Five quantum particles joined as a chain of five: bounds from springs

Five distinguishable particles of mass 1, except that number 5 has mass 10, move in the two-dimensional continuum at zero total momentum. They are bonded along 12, 23, 34, 45, and H = Σpᵢ²/2mᵢ + Σ_bonds v(r), with ħ = 1. Bound the ground-state energy E for v = −1/r and v = r³.

Bounds are rounded outwards (lower ones down, upper ones up), and the constants in their formulas in the safe direction. Percentages come from the printed numbers.

If the kinetic energy is at least Σap², with each p conjugate to its bond, then E is at least the sum of the lowest levels e(a) of ap² + v. The naive split divides each particle's 1/2m equally among its bonds. Any springs kr²/2 on the bonds give a split that wastes nothing: if their ground state has ⟨r²⟩ = D on a bond, then a = kD²/2 and p = Σₗ⟨rₗ·r⟩pₗ/⟨r²⟩ (optimized Hall–Post). In the tables D, a and e are rounded down in turn, and sums count each bond of a row. For k = 1 the normal modes' z = ω² solve 10z⁴ − 71z³ + 156z² − 110z + 14 = 0, and are 0.162, 1.03, 2.37, 3.54, so Σω = ΣD ≈ 4.838.
bonds | naive a | D | a
12 | 1/2 + 1/4 = 3/4 | 1.357416 | 0.921289
23 | 1/4 + 1/4 = 1/2 | 1.289399 | 0.831274
34 | 1/4 + 1/4 = 1/2 | 1.262042 | 0.796375
45 | 1/4 + 1/20 = 3/10 | 0.929430 | 0.431920

For v = −1/r, scaling gives e(a) = −1/a. The best springs obey k ∝ 1/D^(3/2), solved by iteration (0.04 s) and rounded.
bond | naive e | e at k = 1 | tuned k | D | a | e
12 | −1.3334 | −1.0855 | 0.16 | 3.3576 | 0.9018 | −1.1089
23 | −2.0000 | −1.2030 | 0.22 | 2.7176 | 0.8123 | −1.2311
34 | −2.0000 | −1.2557 | 0.31 | 2.1678 | 0.7284 | −1.3729
45 | −3.3334 | −2.3153 | 1 | 0.9901 | 0.4901 | −2.0404
Summing over bonds gives E ≥ −8.6668 (naive), −5.8595 (k = 1) and −5.7533 (tuned k). Parabolas α + 1.06 kr²/2 that touch v lie above it, so envelope theory gives Σα + Σω ≤ −4.3180 + 2.7974 × √1.06, and E ≤ −1.4379. A Gaussian with variances sD has ⟨H⟩ ≤ 0.69933/s − 3.5549/√s, so E ≤ −4.5176 at s = 0.155. Write it as exp(−ρ²/4s). Any function of this hyperradius ρ sees at most −0.34967∇² − 9.0764/ρ in 8 dimensions, the operator that reproduces those terms, so E ≤ −4.8080. On a tree, a product of two-body ground states has no cross terms, so E ≤ 3 e(1) + e(11/20) ≤ −4.8181. A sum of 50 Gaussians reaches −5.5208 (6.2 s).
Thus −5.7533 ≤ E ≤ −5.5208. Relative to the best upper bound, the three splits fall short by 57%, 6.1% and 4.2%, and the envelope misses by 74%. Tuning the springs closes 31% of the gap left at k = 1.

For v = r³, scaling gives e(a) ≥ 2.18746 a^(3/5). The best springs obey k ∝ √D, solved by iteration (0.03 s) and rounded.
bond | naive e | e at k = 1 | tuned k | D | a | e
12 | 1.8406 | 2.08246 | 1 | 1.358236 | 0.922402 | 2.08397
23 | 1.4431 | 1.95788 | 0.98 | 1.303133 | 0.832096 | 1.95904
34 | 1.4431 | 1.90814 | 0.97 | 1.287405 | 0.803844 | 1.91885
45 | 1.0622 | 1.32184 | 0.86 | 0.994041 | 0.424890 | 1.30889
Summing over bonds gives E ≥ 5.7890 (naive), 7.27032 (k = 1) and 7.27075 (tuned k). Parabolas α + 2.72 kr²/2 that touch v lie below it, so envelope theory gives Σα + Σω ≥ −1.3006 + 4.7389 × √2.72, and E ≥ 6.5149. A Gaussian with variances sD has ⟨H⟩ ≤ 1.1848/s + 20.764 s^(3/2), so E ≤ 7.3013 at s = 0.27. Functions of its hyperradius see at most −0.59240∇² + 0.84152 ρ³ in 8 dimensions, so E ≤ 7.2891. On a tree, a product of two-body ground states has no cross terms, so E ≤ 3 e(1) + e(11/20) ≤ 8.0906, as e(1) ≤ 2.18747. A sum of 50 Gaussians reaches 7.2743 (1.5 s).
Thus 7.27075 ≤ E ≤ 7.2743. Relative to the best upper bound, the three splits fall short by 20%, 0.055% and 0.049%, and the envelope misses by 10%. Tuning the springs closes 11% of the gap left at k = 1.